Choosing moments to bound the energy of a six-site cluster with eight bonds in the Hubbard model

The six sites have one orbital each, and the eight bonds are 1–2–3–4–5–6, 1–6, 2–6 and 3–5. The Hamiltonian is H = −t Σ hᵢⱼ + U Σ nᵢ↑nᵢ↓, where hᵢⱼ = Σσ (c†ᵢσ cⱼσ + h.c.) hops along a bond. Here t = 1 and U = 8, so energies are in units of t.

E₀ is the lowest energy of this finite lattice model with five electrons. Which of 11 families of constraints raise a lower bound on it most?

Bounds are rounded outwards (lower ones down, upper ones up), and in the table of candidates, shares between 1.5% and 2% are rounded down. Unless stated otherwise, gaps and percentages come from the printed numbers.

The one-electron levels are −2.732, −1.414, 0, 0.732, 1.414 and 2, so five free electrons leave an open shell, with one in the orbital at 0, at a total of −8.29. With the interaction, the best determinant found gives E₀ ≤ −3.2515, and a Lanczos vector of spin 1/2 over 300 determinants gives E₀ ≤ −4.3956. Their difference, 1.1441, serves as the correlation energy.

A ground state chosen with total Sᶻ = ½ makes the matrix ⟨A†B⟩ positive semidefinite for A, B in any list of operators, and has ⟨A†(Σnᵢ − 5)⟩ = ⟨A†(Sᶻ − ½)⟩ = 0, so the least ⟨H⟩ under these conditions is a lower bound. The first list has 1, cᵢσ, nᵢ, nᵢ↑nᵢ↓, cᵢ↑cᵢ↓, the spins Sᵢ and their adjoints. Operators that lead to an impossible sector are set to annihilate the state. Averaging over the four permutations of the sites that preserve H leaves 72 unknown moments, and the bound is −8.2926, which up to rounding is no better than dropping the interaction. No state has the optimal moments found. They make site 2 empty, single and double with probabilities p₀ = 0.106, p₁ = 0.894 and p₂ = 0.000, for which Cauchy–Schwarz limits √(⟨h₁₂⟩² + ⟨h₂₃⟩² + ⟨h₂₆⟩²) to √(8p₁)(√p₀ + √p₂) = 0.87, yet they have √(1.284² + 0.789² + 0.789²) = 1.70.

At site 2 the equations of motion are
  [c₂↑, H] = −c₁↑ − c₃↑ − c₆↑ + 8n₂↓c₂↑,
  [n₂↓c₂↑, H] = 8n₂↓c₂↑ − (n₂↓c₁↑ − S⁻₂c₁↓ + c†₁↓c₂↑c₂↓) − (n₂↓c₃↑ − S⁻₂c₃↓ + c†₃↓c₂↑c₂↓) − (n₂↓c₆↑ − S⁻₂c₆↓ + c†₆↓c₂↑c₂↓).
They suggest some of these 11 candidates, each taken together with adjoints, spin-rotated images and i ↔ j:
- Hubbard operators: nᵢ↓cᵢ↑ on the 6 sites
- bond hops: c†ᵢσ cⱼσ′ on the 8 bonds
- spin-dressed electrons: Sᶻᵢcⱼ↑ + S⁻ᵢcⱼ↓ on the 8 bonds
- charge-dressed electrons: nᵢcⱼ↑ on the 8 bonds
- pair-dressed holes: c†ⱼ↓cᵢ↑cᵢ↓ on the 8 bonds
- spin twists: Sᵢ×Sⱼ on the 8 bonds
- distant hops: c†ᵢσ cₖσ′ on the 6 pairs i, k two bonds apart
- distant pairs: cᵢσ cₖσ′ on the 6 pairs i, k two bonds apart
- three-site operators: the spin-½ parts of c†cc, one factor per site, on the 10 connected triples
- three-site density matrices: ρ ⪰ 0 on the 10 connected triples
- stationarity conditions: ⟨[H, A†B]⟩ = 0, true of any eigenstate, for A and B of the form cᵢ↑ or nᵢ↓cᵢ↑

Each round tries every candidate left. The table gives the share of the remaining gap that it closes, and the best is kept. A row ends when its family is kept. We stop after six rounds. Figures for sets whose bounds aren't printed use unrounded values.

candidate | round 1 | round 2 | round 3 | round 4 | round 5 | round 6
Hubbard operators | 80% | 59%
bond hops | 70% | 31% | 11% | 5% | 2% | 1.8%
spin-dressed electrons | 0% | 45% | 50%
charge-dressed electrons | 31% | 9% | 13% | 17% | 34%
pair-dressed holes | 48% | 15% | 13% | 17% | 32% | 39%
spin twists | 0% | 5% | 1.5% | 1% | 0% | 0%
distant hops | <0.1% | 0.1% | 0% | 0% | 0.3% | 3%
distant pairs | 0% | 4% | 0% | 0% | 0% | 0%
three-site operators | 0% | 8% | 18% | 30%
three-site density matrices | 84%
stationarity conditions | 0% | 7% | 5% | 4% | 6% | 7%

round | added | moments | largest block | seconds for the kept set | E₀ ≥ | gap/correlation energy
1 | three-site density matrices | 522 | 9 | 0.5 | −5.0386 | 56%
2 | Hubbard operators | 526 | 9 | 0.5 | −4.6613 | 23%
3 | spin-dressed electrons | 582 | 9 | 0.8 | −4.5274 | 12%
4 | three-site operators | 1356 | 23 | 8.1 | −4.4878 | 8.1%
5 | charge-dressed electrons | 1512 | 27 | 13 | −4.4566 | 5.3%
6 | pair-dressed holes | 1691 | 31 | 14 | −4.4330 | 3.3%

The spin-dressed electrons work together with the three-site density matrices: they raise the bound by under 0.001 in round 1, but by 0.291 in round 2. Once the three-site density matrices are in, the gain from Hubbard operators falls from 3.105 to 0.3773. Leaving one family out of the final set multiplies its gap by 1.15 (three-site density matrices), 2.1 (Hubbard operators), 2.8 (spin-dressed electrons), 2.3 (three-site operators), 1.69 (charge-dressed electrons) and 1.63 (pair-dressed holes).

Here are some uncertified moments of the optima found, beside the symmetry-averaged trial state's.

moment | round 1 | round 2 | round 6 | trial state
⟨n₁⟩ | 0.850 | 0.865 | 0.855 | 0.853
⟨n₂⟩ | 0.825 | 0.818 | 0.822 | 0.824
⟨n₁↑n₁↓⟩ | 0.028 | 0.027 | 0.027 | 0.028
⟨n₂↑n₂↓⟩ | 0.039 | 0.030 | 0.030 | 0.031
⟨h₁₂⟩ | 0.820 | 0.815 | 0.867 | 0.887
⟨h₂₃⟩ | 0.894 | 0.705 | 0.614 | 0.592
⟨h₂₆⟩ | 0.829 | 0.694 | 0.570 | 0.557
⟨S₁·S₂⟩ | −0.222 | −0.267 | −0.324 | −0.335
⟨S₂·S₃⟩ | −0.254 | −0.146 | −0.057 | −0.039
⟨S₂·S₆⟩ | −0.174 | −0.096 | −0.003 | 0.012

With the multipliers checked in interval arithmetic, the families kept give −4.4330 ≤ E₀ ≤ −4.3956. For other values of U, here is the bracket with the first list and Hubbard operators, and the share of it that one more family closes.

U | −8 | −2 | 1 | 2 | 4 | 16
E₀ ≤ | −20.111 | −10.576 | −7.381 | −6.625 | −5.530 | −3.589
E₀ ≥ | −21.333 | −10.850 | −7.449 | −6.837 | −6.033 | −4.503
bond hops | 13% | 37% | 27% | 29% | 25% | 17%
spin-dressed electrons | 22% | 34% | 66% | 67% | 66% | 66%
charge-dressed electrons | 36% | 51% | 51% | 42% | 30% | 38%
pair-dressed holes | 35% | 56% | 51% | 39% | 21% | 9%
spin twists | 0% | 0% | 0% | 0% | 0% | 0%
distant hops | 0% | 0% | 0% | 0% | 0% | 0%
distant pairs | 0% | 0% | 0% | 0% | 0% | 0%
three-site operators | 14% | 44% | 51% | 39% | 27% | 15%
three-site density matrices | 68% | 68% | 56% | 60% | 63% | 73%
stationarity conditions | 1% | 0.1% | 0.1% | 0.3% | 1% | 1%